Is there a complete gap above band 1 of an oblique lattice with plane group p2?

An atom in the infinite continuum has H = −∇² + V with

V = −cos y + 0.8 cos(x − y).

The coordinates are the phases bᵢ·r of the cell's reciprocal basis, so ∇² = ∂x² + 0.5∂x∂y + 1.5∂y², with energies in units of ħ²b₁²/2m. Reciprocal vectors G = (h, j) have integer entries, and |G|² = h² + 0.5hj + 1.5j². Bound Δ = min E₂(k) − max E₁(k), over the whole Brillouin zone of the primitive cell. Γ is the point k = 0.

Bounds are rounded outwards (lower ones down, upper ones up), and squared distances are rounded up. Percentages and bounds on Δ come from the printed numbers, unless marked “before rounding” or “by slope”.

Term by term, V ≥ v = −(1×1 + 0.8×1) = −1.8. Treated as separate oscillators (uncertified), the wells give Δ ≈ 0.93.

well at (in units of π) | per primitive cell | V | curvatures κ | quanta √(2κ) | lowest level
(1, 0) | 1 | −1.80 | 0.431, 2.67 | 0.928, 2.31 | −0.18

Symmetry and time reversal leave 1/2 of the zone, a polygon with corners (3/23, −12/23), (−3/23, 12/23), (14/23, −10/23), (9/23, 10/23) and (9/23, −13/23), where |k|² ≤ 12/23. Plane waves up to a cutoff give upper bounds. On the rest H(k) ≥ d(G) = (|G| − |k|max)² − 1.8. If every d exceeds 0.6, subtracting Σ V|G⟩⟨G|V/(d − 0.6) over them (Schur) gives a lower matrix, whose levels below 0.6 are lower bounds at every k. Where a coarse search puts the edges, the two matrices give:

G² up to | waves | least d | E₁ at (1/2, −1/2) | E₂ at (1/2, 0)
4.5 | 13 | (√6 − 0.722)² − 1.8 ≈ 1.2 | [−0.832, −0.271] | [−0.010, 0.047]
9 | 27 | (√12 − 0.722)² − 1.8 ≈ 5.7 | [−0.3488, −0.3465] | [0.04047, 0.04091]
18 | 51 | (√19.5 − 0.722)² − 1.8 ≈ 11.8 | [−0.348041, −0.348033] | [0.040684, 0.040686]

With 51 waves, the symmetry points and corners show that Δ ≤ 0.041 + 0.349 = 0.39:

k | levels for V = 0 | E₁ | E₂
Γ | 0, 1 (×2) | [−0.466, −0.465] | [0.504, 0.505]
(1/2, 0) | 1/4 (×2) | [−0.375, −0.374] | [0.040, 0.041]
(0, 1/2) | 3/8 (×2) | [−0.401, −0.400] | [0.388, 0.389]
(1/2, −1/2) | 1/2 (×2) | [−0.349, −0.348] | [0.199, 0.200]
(3/23, −12/23) | 9/23 (×2) | [−0.393, −0.392] | [0.349, 0.350]
(14/23, −10/23) | 12/23 (×3) | [−0.354, −0.353] | [0.197, 0.198]

In between, use that H(k) − |k|² is affine in k. Cut the domain into six cells and freeze the lowest state of each centre. Its energy is at least E₁ and convex in k, so the corners prove E₁ ≤ −0.076:

corners | top Ritz value there
(0, 0), (−3/23, 12/23), (9/23, 10/23) | −0.308, −0.318, −0.220
(3/23, −12/23), (0, 0), (6/23, −1/23) | −0.224, −0.427, −0.391
(3/23, −12/23), (14/23, −10/23), (6/23, −1/23) | −0.284, −0.233, −0.317
(3/23, −12/23), (14/23, −10/23), (9/23, −13/23) | −0.324, −0.260, −0.346
(6/23, −1/23), (0, 0), (9/23, 10/23) | −0.394, −0.411, −0.132
(6/23, −1/23), (14/23, −10/23), (9/23, 10/23) | −0.385, −0.098, −0.076

For E₂, cut the domain afresh, and in each cell add to the lower matrix a large multiple of the projector on the centre's lowest state. That has rank one, so the least eigenvalue μ is still at most E₂. For any point c, μ − |k − c|² is concave in k, so its least value at the corners bounds the whole cell. With rounded entries this gives E₂ ≥ −0.099:

corners | μ there | c | squared distance to c | least difference
(0, 0), (−3/23, 12/23), (9/23, 10/23) | 0.465, 0.349, 0.098 | (0.33, 0.37) | 0.376, 0.212, 0.013 | 0.085
(3/23, −12/23), (0, 0), (6/23, −1/23) | 0.301, 0.504, 0.193 | (0.21, −0.22) | 0.155, 0.094, 0.054 | 0.139
(3/23, −12/23), (14/23, −10/23), (6/23, −1/23) | 0.270, 0.102, 0.205 | (0.46, −0.33) | 0.196, 0.031, 0.135 | 0.070
(3/23, −12/23), (14/23, −10/23), (9/23, −13/23) | 0.287, 0.116, 0.197 | (0.53, −0.45) | 0.182, 0.008, 0.048 | 0.105
(6/23, −1/23), (0, 0), (9/23, 10/23) | 0.204, 0.466, 0.097 | (0.34, 0.26) | 0.157, 0.262, 0.053 | 0.044
(6/23, −1/23), (14/23, −10/23), (9/23, 10/23) | 0.164, 0.174, 0.173 | (0.5, 0) | 0.066, 0.272, 0.272 | −0.099

Conversely, E₁ ≥ −0.3480405 at (1/2, −1/2) and E₂ ≤ 0.0406852 at (1/2, 0), so Δ ≤ 0.3887257. The slack is the distance to that, as a share of its size. Now bisect the worst cell repeatedly, each half keeping its parent's bound if that is better. Here the corner values and distances aren't rounded. For comparison, the last column uses only that √(E + 1.8) has slope at most 1 in k, with at least as many cells.

cells | max E₁ ≤ | min E₂ ≥ | Δ ≥ | slack | time | Δ ≥, by slope
3 + 3 | 0.132 | −0.249 | −0.381 | 198% | 16 ms | −3.526
6 + 6 | −0.076 | −0.098 | −0.022 | 106% | 44 ms | −2.342
24 + 24 | −0.288 | 0.035 | 0.323 | 17% | 0.2 s | −0.586
100 + 100 | −0.3469 | 0.0406 | 0.3875 | 0.32% | 0.9 s | 0.020
400 + 100 | −0.3480339 | 0.0406847 | 0.3887186 | 0.0018% | 1.9 s | 0.260

So 0.3887186 ≤ Δ ≤ 0.3887257, and the gap is complete. Before rounding, the cutoff's uncertainty in the two levels behind the upper bound makes up nearly all of this interval. Discarding the cells whose bounds rule them out puts the maximum within 0.091 of (1/2, −1/2) and the minimum within 0.0013 of (1/2, 0), up to symmetry, so the gap is indirect. The oscillator estimate is about 2.4 times the gap.

The same proof at other depths gives:

V scaled by | max E₁ | min E₂ | Δ
0.25 | [0.349, 0.350] | [0.236, 0.237] | [−0.114, −0.112]
0.5 | [0.142, 0.145] | [0.197, 0.198] | [0.052, 0.056]
0.75 | [−0.093, −0.091] | [0.132, 0.133] | [0.223, 0.226]
1 | [−0.3480405, −0.3480339] | [0.0406847, 0.0406852] | [0.3887186, 0.3887257]

The gap opens between 0.25 and 0.5 times this depth.